Glauber dynamics of a lattice gas on the anisotropic triangular lattice

Every site of the anisotropic triangular lattice (each site has 4 slanted bonds and 2 horizontal bonds) has a particle (●) or none (○). A configuration's weight has a factor 3/2 per slanted bond with both ends occupied and 2 per horizontal bond with both ends occupied. At rate 1 each site is redrawn given the rest. Bound the generator's least nonzero decay rate Δ, for all large periodic systems whose sides are multiples of 6 cells.

All bounds and ranges are rounded outwards (lower limits down, upper ones up). The percentage width comes from the printed bounds.

Dobrushin's bound. A one-site difference between two coupled copies heals at rate 1. It spreads to a neighbour no faster than its influence, the total variation by which it changes that neighbour's law. So Δ ≥ 1 − Σ influence. Throughout, outside neighbours are treated as independent, even if shared or adjacent, which only adds cases. A site's law, as one neighbour (the partner) changes, with one row for each value of its odds:
other neighbours | odds ●:○ without the partner | P(●) if the partner is ●, ○ | influence
slanted bond (largest only):
slanted ●●●, horizontal ○○ | 27:8 | 81/97, 27/35 | 216/3395
slanted ●●○, horizontal ●○ | 9:2 | 27/31, 9/11 | 18/341
slanted ●●○, horizontal ○○ | 9:4 | 27/35, 9/13 | 36/455
slanted ●○○, horizontal ●○ | 3:1 | 9/11, 3/4 | 3/44
slanted ●○○, horizontal ○○ | 3:2 | 9/13, 3/5 | 6/65
slanted ○○○, horizontal ●● | 4:1 | 6/7, 4/5 | 2/35
slanted ○○○, horizontal ●○ | 2:1 | 3/4, 2/3 | 1/12
slanted ○○○, horizontal ○○ | 1:1 | 3/5, 1/2 | 1/10
horizontal bond (largest only):
slanted ●●●●, horizontal ○ | 81:16 | 81/89, 81/97 | 648/8633
slanted ●●●○, horizontal ○ | 27:8 | 27/31, 27/35 | 108/1085
slanted ●●○○, horizontal ● | 9:2 | 9/10, 9/11 | 9/110
slanted ●●○○, horizontal ○ | 9:4 | 9/11, 9/13 | 18/143
slanted ●○○○, horizontal ● | 3:1 | 6/7, 3/4 | 3/28
slanted ●○○○, horizontal ○ | 3:2 | 3/4, 3/5 | 3/20
slanted ○○○○, horizontal ● | 2:1 | 4/5, 2/3 | 2/15
slanted ○○○○, horizontal ○ | 1:1 | 2/3, 1/2 | 1/6
Here 1 − (4·0.1 + 2·1/6) gives Δ ≥ 4/15.

Pairs. Minus the generator is a sum H of projectors hₓ = 1 − (conditional average over site x), which commute unless adjacent, so H² ≥ H + Σ{h,h′} over bonds. Also {h,h′} ≥ −c(h + h′), with c the two sites' maximal correlation given the rest. The largest distinct values:
bond | their odds without each other | joint weights | c²
slanted | 1:1, 1:1 | [[3,2], [2,2]] | 2²/(5·4·5·4) = 1/100
horizontal | 1:1, 1:1 | [[2,1], [1,1]] | 1²/(3·2·3·2) = 1/36
So the largest c on each bond equals the largest influence, and this gains nothing on Dobrushin.

The coefficient of h may depend on the other sites, which h leaves alone. An exact check shows {h,h′} + ah + a′h′ ≥ 0 with these a, listed by the site's odds without its partner, for partner ●, ○:
slanted bond: 27:2 → 0.04, −0.03; 27:4 → 0.06, −0.03; 27:8 → 0.11, −0.06; 9:1 → 0.04, −0.02; 9:2 → 0.08, −0.05; 9:4 → 0.17, −0.08; 6:1 → 0.06, −0.03; 3:1 → 0.12, −0.06; 3:2 → 0.28, −0.09; 4:1 → 0.09, −0.04; 2:1 → 0.19, −0.08; 1:1 → 0.65, −0.01
horizontal bond: 81:8 → 0.07, −0.04; 81:16 → 0.12, −0.06; 27:4 → 0.11, −0.06; 27:8 → 0.16, −0.06; 9:2 → 0.12, −0.05; 9:4 → 0.22, −0.04; 3:1 → 0.17, −0.04; 3:2 → 0.34, −0.03; 2:1 → 0.25, −0.04; 1:1 → 0.7, 0.18
Over its bonds, a site's a add up, for example, to 4·0.06 − 0.04 + 0.12 = 0.32 amid slanted ●●●●, horizontal ●○; −0.03 + 3·0.04 + 2·0.11 = 0.31 amid slanted ●●●○, horizontal ●●; −0.03 + 3·0.08 − 0.06 + 0.16 = 0.31 amid slanted ●●●○, horizontal ●○; −2·0.02 + 2·0.06 + 2·0.12 = 0.32 amid slanted ●●○○, horizontal ●●; −2·0.05 + 2·0.12 − 0.05 + 0.22 = 0.31 amid slanted ●●○○, horizontal ●○; −0.06 + 3·0.17 − 2·0.06 = 0.33 amid slanted ●●●○, horizontal ○○; −3·0.03 + 0.09 + 2·0.17 = 0.34 amid slanted ●○○○, horizontal ●●. The largest possible sum is 0.34, so Δ ≥ 0.66.

Clusters. A semidefinite program shares the products in H² among the bonds and the connected sets of k sites, so that each set's Σb{h,h′} + Σah is ≥ 0 for every boundary. Then Δ ≥ 1 − Σa, summed over the sets that contain a site.
k | shapes | boundary cases | Δ ≥ (each a constant) | Δ ≥ (each a depends on the neighbours) | unknowns in the latter | seconds
2 | 2 | 133 | 0.266 | 0.708 | 44 | 0.08
3 | 4 | 2394 | 0.318 | 0.748 | 274 | 6
Without the positive products of non-neighbours, k = 3 gives 0.730.

Upper bound. Δ ≤ ⟨H²⟩/⟨H⟩ for any test function. Take Σεₓuₓ, with u = 1, 0 on ●, ○ and ε of one sign. With dₓ = hₓuₓ, the ratio is 1 + 2Σ_bonds Re(ε*ε′)⟨dd′⟩/Σ_sites |ε|²⟨d²⟩. Each average lies between its extremes over all boundary conditions of a surrounding patch:
patch | ⟨d²⟩ | ⟨dd′⟩ slanted | ⟨dd′⟩ horizontal | Δ ≤
10 sites (0.03 s) | 0.0534 to 0.0764 | −0.0031 to −0.00139 | −0.00518 to −0.00264 | 0.859
14 sites (0.06 s) | 0.0537 to 0.065 | −0.00238 to −0.00141 | −0.00422 to −0.00266 | 0.832
20 sites (1 s) | 0.0541 to 0.0567 | −0.00177 to −0.00143 | −0.00324 to −0.00269 | 0.805
Per cell, the last is 1 + (−4·0.00143 − 2·0.00269)/(0.0567). So 0.748 ≤ Δ ≤ 0.805, a width of 7.1% of the upper bound.